# A lower bound from local energies: 4 electrons in 5 orbitals of [H···H···SiH₃]⁺ with H1 2.07 Å from H2 and 1.47 Å from Si

The reacting complex [H···H···SiH₃]⁺, with H1 2.07 Å from H2 and 1.47 Å from Si, in a straight line. Bond lengths in Å: Si–H4 1.46. We keep 4 electrons in 5 atom-centred combinations of RHF/6-31G orbitals, and freeze the other 14. They are 1 = s(H1), 2 = sp(Si→H1), 3 = sp(Si→H4), 4 = s(H4), 5 = s(H2). Only the Coulomb integrals (pp|qq) and the larger exchange integrals (pq|pq) are kept, and the mean field of the others is included in h. Off-diagonal elements of h that are smaller than 30 millihartree are dropped.

H = Σ h_pq E_pq + ½ Σ (pq|rs) (E_pq E_rs − δ_qr E_ps), where E_pq = a†_p↑ a_q↑ + a†_p↓ a_q↓. It is defined by these rounded integrals, in units of 10 millihartree, with h_pq = h_qp and (pq|rs) = (qp|rs) = (rs|pq). Any others are zero.
h11 = −161, h22 = −140, h33 = −145, h44 = −151, h55 = −118, h12 = −29, h13 = −5, h15 = −7, h23 = −5, h34 = −29
(11|11) = 78, (11|22) = 36, (11|33) = 29, (11|44) = 21, (11|55) = 26, (22|22) = 43, (22|33) = 39, (22|44) = 29, (22|55) = 16, (33|33) = 47, (33|44) = 39, (33|55) = 15, (44|44) = 81, (44|55) = 12, (55|55) = 68
(23|23) = 5

Proved bounds are rounded outwards, and the gaps between them come from the printed numbers. Means, estimates and other approximate numbers below are rounded one at a time, so a list of them can miss its exact total in the last digit, and one that shows as zero may just be small. The bounds and gains that are used to compare choices come from unrounded coefficients, so a proof with rounded ones can differ from them. Choices that are combined are tuned again together, so their gains do not simply add.

The aim is to bound the lowest energy E with two up and two down electrons from below, using only a guess at the sizes of the ground state's amplitudes.

## A trial state

For an upper bound use a Gutzwiller state ψ. Start from the determinant with these molecular orbitals, given as unnormalized combinations of orbitals 1 to 5:
two electrons in each of (20, 13, 2, 0, 13) and (1, 1, 16, 20, −4)
Expand it in occupations of the original orbitals, and multiply each term by g_p for every doubly occupied p, with g = (0.75, 0.9, 1, 0.65, 0.25).
Let z1 be the number of electrons in orbital 1 minus one, m1 its up electrons minus its down electrons, and so on. Summing exactly over the determinants of ψ gives, after rounding,
⟨z⟩ ≈ (0.02, −0.46, −0.03, −0.01, −0.52)
⟨z²⟩ ≈ (0.39, 0.56, 0.41, 0.39, 0.53)
The off-diagonal elements of h contribute −108.163 to its energy and the rest of H −401.667, both rounded up, so E ≤ −509.83.

## One square for each pair of determinants

Choose any positive number u_I for each determinant I. If H connects I and J by the element t, take the vector v = u_J |I⟩ ± u_I |J⟩, with the sign of t. The nonnegative operator |t| v v†/(u_I u_J) has that same element, and has |t| u_J/u_I and |t| u_I/u_J on its diagonal. Subtracting one of these for every such pair leaves a diagonal operator, with the values
e_I = H_II − Σ_J |H_IJ| u_J/u_I, summed over J ≠ I.
So E is at least the lowest of these local energies, which is Barta's inequality. The off-diagonal elements of H are the h_pq, for an electron that moves between p and q, and the exchange integrals (pq|pq), for two opposite spins that change places or a pair that moves. Measure the local energies from −433, the lowest H_II, and write a determinant by what each orbital holds.

Taking every u = 1 gives Gershgorin's bound.

The lowest local energies are those of these determinants, and of any with the same sum:
|↑0↓↑↓⟩: 0 − 3·29 − 3·5 − 2·7 = −116
|↑↓↓↑0⟩: 24 − 4·29 − 2·5 − 7 = −109
|↑↓↑↓0⟩: 29 − 4·29 − 3·5 − 7 = −109
So E ≥ −433 − 116 = −549. The mean local energy, weighted by u², is about −44.84.
That mean is the energy of u itself when the signs are ignored, so no choice of u can give a bound above it.

## Improving the guess

Raising u for a determinant raises its own local energy and lowers its neighbours'. So u should grow where the local energy is lowest. Take u to be a product of factors g^f, like a Jastrow factor, where each f is a simple function of the occupations. These are the families to try:
- each orbital's charge: z1, z2, z3, z4, z5
- Gutzwiller factors: z1², z2², z3², z4², z5²
- spins across the strong hops: m1 m2, m3 m4
- charges across the strong hops: z1 z2, z3 z4
- both ends of a strong hop charged: z1² z2², z3² z4²
- other pairs of charges: z1 z3, z1 z4, z1 z5, z2 z3, z2 z4
- other coupled spins: m1 m3, m1 m5, m2 m3
A family is promising if it accounts for much of the variation in the local energy. So each round shows the share of its variance, weighted by u², that a least-squares fit gains from the family. But the bound depends only on the lowest local energies, so a family helps only if it tells those determinants from their neighbours. The last column is the lowest local energy with that family added, when all the g are tuned to make it highest (computed, not proved). We take the best by that column, for up to four rounds. After each choice we tune the g with a preference for values near 1, round them, and then adjust them in steps of 0.01 to raise the bound. That preference, as well as the rounding, can leave the bound below the value in the table.

## Round 1

| family | share of the variance | lowest local energy |
| --- | --- | --- |
| each orbital's charge | 6% | −109.4 |
| Gutzwiller factors | 33% | −99.5 |
| spins across the strong hops | 25% | −105.7 |
| charges across the strong hops | 30% | −108.4 |
| both ends of a strong hop charged | 6% | −106.3 |
| other pairs of charges | 26% | −110.6 |
| other coupled spins | 10% | −109.2 |

Take Gutzwiller factors. Tuning, rounding and adjusting the g gives
u = 0.87^(z1²) · 1.14^(z2²) · 1.08^(z3²) · 0.78^(z4²) · 1.2^(z5²)

The lowest local energies are those of these determinants, and of any with the same sum, where the ratios are shown rounded:
|↑0↓↑↓⟩: 0 − 58·0.8424 − 29·0.7632 − 14·1.0440 − 10·0.9396 − 5·0.9474 ≈ −99.74
|↑↓↑↓0⟩: 29 − 58·0.9918 − 58·0.8424 − 10·1.2312 − 7·0.7250 − 5·1.0000 ≈ −99.77
|20↑↓0⟩: 32 − 58·1.01 − 58·0.84 − 14·0.96 − 5·1.24 − 5·0.95 ≈ −99.69
So E ≥ −433 − 99.78 = −532.78. The mean local energy, weighted by u², is about −45.21.

## Round 2

| family | share of the variance | lowest local energy |
| --- | --- | --- |
| each orbital's charge | 10% | −93.0 |
| spins across the strong hops | 22% | −94.7 |
| charges across the strong hops | 46% | −92.8 |
| both ends of a strong hop charged | 5% | −93.9 |
| other pairs of charges | 15% | −87.6 |
| other coupled spins | 10% | −97.1 |

Take other pairs of charges. Tuning, rounding and adjusting the g gives
u = 0.75^(z1²) · 1.12^(z2²) · 1.05^(z3²) · 0.76^(z4²) · 0.75^(z5²) · 1.57^(z1 z3) · 1.77^(z1 z4) · 0.71^(z1 z5) · 1.74^(z2 z3) · 1.93^(z2 z4)

The lowest local energies are those of these determinants, and of any with the same sum, where the ratios are shown rounded:
|↑↓0↑↓⟩: 3 − 29·0.9310 − 29·0.7579 − 29·0.7238 − 7·1.2438 − 5·1.0667 − 5·0.7143 − 7·0.5046 ≈ −88.11
|↑↓020⟩: 47 − 58·1.25313 − 29·1.20250 − 29·0.58678 − 7·0.88701 − 5·0.55268 − 5·0.28652 ≈ −87.98
|20020⟩: 52 − 58·1.2329 − 58·0.8316 − 14·1.1196 − 10·0.4596 ≈ −88.01
So E ≥ −433 − 88.12 = −521.12. The mean local energy, weighted by u², is about −51.90.

## Round 3

| family | share of the variance | lowest local energy |
| --- | --- | --- |
| each orbital's charge | 28% | −83.9 |
| spins across the strong hops | 28% | −84.8 |
| charges across the strong hops | 28% | −84.7 |
| both ends of a strong hop charged | 7% | −85.3 |
| other coupled spins | 11% | −86.2 |

Take each orbital's charge. Tuning, rounding and adjusting the g gives
u = 0.66^(z1²) · 1.25^(z2²) · 1.03^(z3²) · 0.77^(z4²) · 0.35^(z5²) · 1.41^(z1 z3) · 1.56^(z1 z4) · 0.53^(z1 z5) · 1.94^(z2 z3) · 2.14^(z2 z4) · 0.97^(z1) · 1.31^(z2) · 1.42^(z3) · 1.49^(z4) · 0.38^(z5)

The lowest local energies are those of these determinants, and of any with the same sum, where the ratios are shown rounded:
|↑0↓↑↓⟩: 0 − 29·0.834 − 29·0.754 − 29·0.713 − 7·1.113 − 5·0.760 − 5·0.639 − 5·0.364 − 7·0.171 ≈ −84.53
|020↑↓⟩: 29 − 58·1.2349 − 29·0.7146 − 10·1.1584 − 7·0.9600 − 5·0.5910 ≈ −84.61
|↑↓↑↓0⟩: 29 − 29·1.1526 − 29·0.8322 − 29·0.7558 − 29·0.5905 − 7·0.7387 − 5·1.0000 − 5·0.7194 − 5·0.6122 ≈ −84.43
So E ≥ −433 − 84.61 = −517.61. The mean local energy, weighted by u², is about −66.30.

## Round 4

| family | share of the variance | lowest local energy |
| --- | --- | --- |
| spins across the strong hops | 70% | −80.7 |
| charges across the strong hops | 0% | −83.9 |
| both ends of a strong hop charged | 2% | −81.8 |
| other coupled spins | 33% | −83.0 |

Take spins across the strong hops. Tuning, rounding and adjusting the g gives
u = 0.81^(z1²) · 1.27^(z2²) · 1.48^(z3²) · 1.08^(z4²) · 0.36^(z5²) · 1.61^(z1 z3) · 1.75^(z1 z4) · 0.67^(z1 z5) · 1.71^(z2 z3) · 1.85^(z2 z4) · 1.06^(z1) · 1.12^(z2) · 1.42^(z3) · 1.5^(z4) · 0.41^(z5) · 0.81^(m1 m2) · 0.5^(m3 m4)

The lowest local energies are those of these determinants, and of any with the same sum, where the ratios are shown rounded:
|↑0↓↑↓⟩: 0 − 29·0.819 − 29·0.780 − 29·0.674 − 7·1.125 − 5·0.567 − 5·0.475 − 5·0.292 − 7·0.168 ≈ −81.64
|↑↓↓↑0⟩: 24 − 29·1.1770 − 29·0.8442 − 29·0.7566 − 29·0.5899 − 7·0.7049 − 5·0.3360 − 5·0.2707 ≈ −81.63
|02020⟩: 91 − 58·1.7032 − 58·1.1901 − 10·0.3873 − 5·0.1812 ≈ −81.59
So E ≥ −433 − 81.64 = −514.64. The mean local energy, weighted by u², is about −75.77.

## Where the slack is

The bound is about 4.81 below the upper bound. In ψ the squares account for 2.74 of that, and local energies above the lowest for 2.07. A perfect u would make all the local energies equal, and give about −511.10 (computed, not proved), which is the lowest energy if every off-diagonal element of H is made negative. The rest of the way to E is the price of ignoring the signs, which can't all be favourable around every loop of moves.

## Result

So −514.64 ≤ E ≤ −509.83 is proved for this Hamiltonian. The window is 4.81 wide (about 48 millihartree). Diagonalizing in floating point gives E ≈ −510.10, which isn't part of the proof.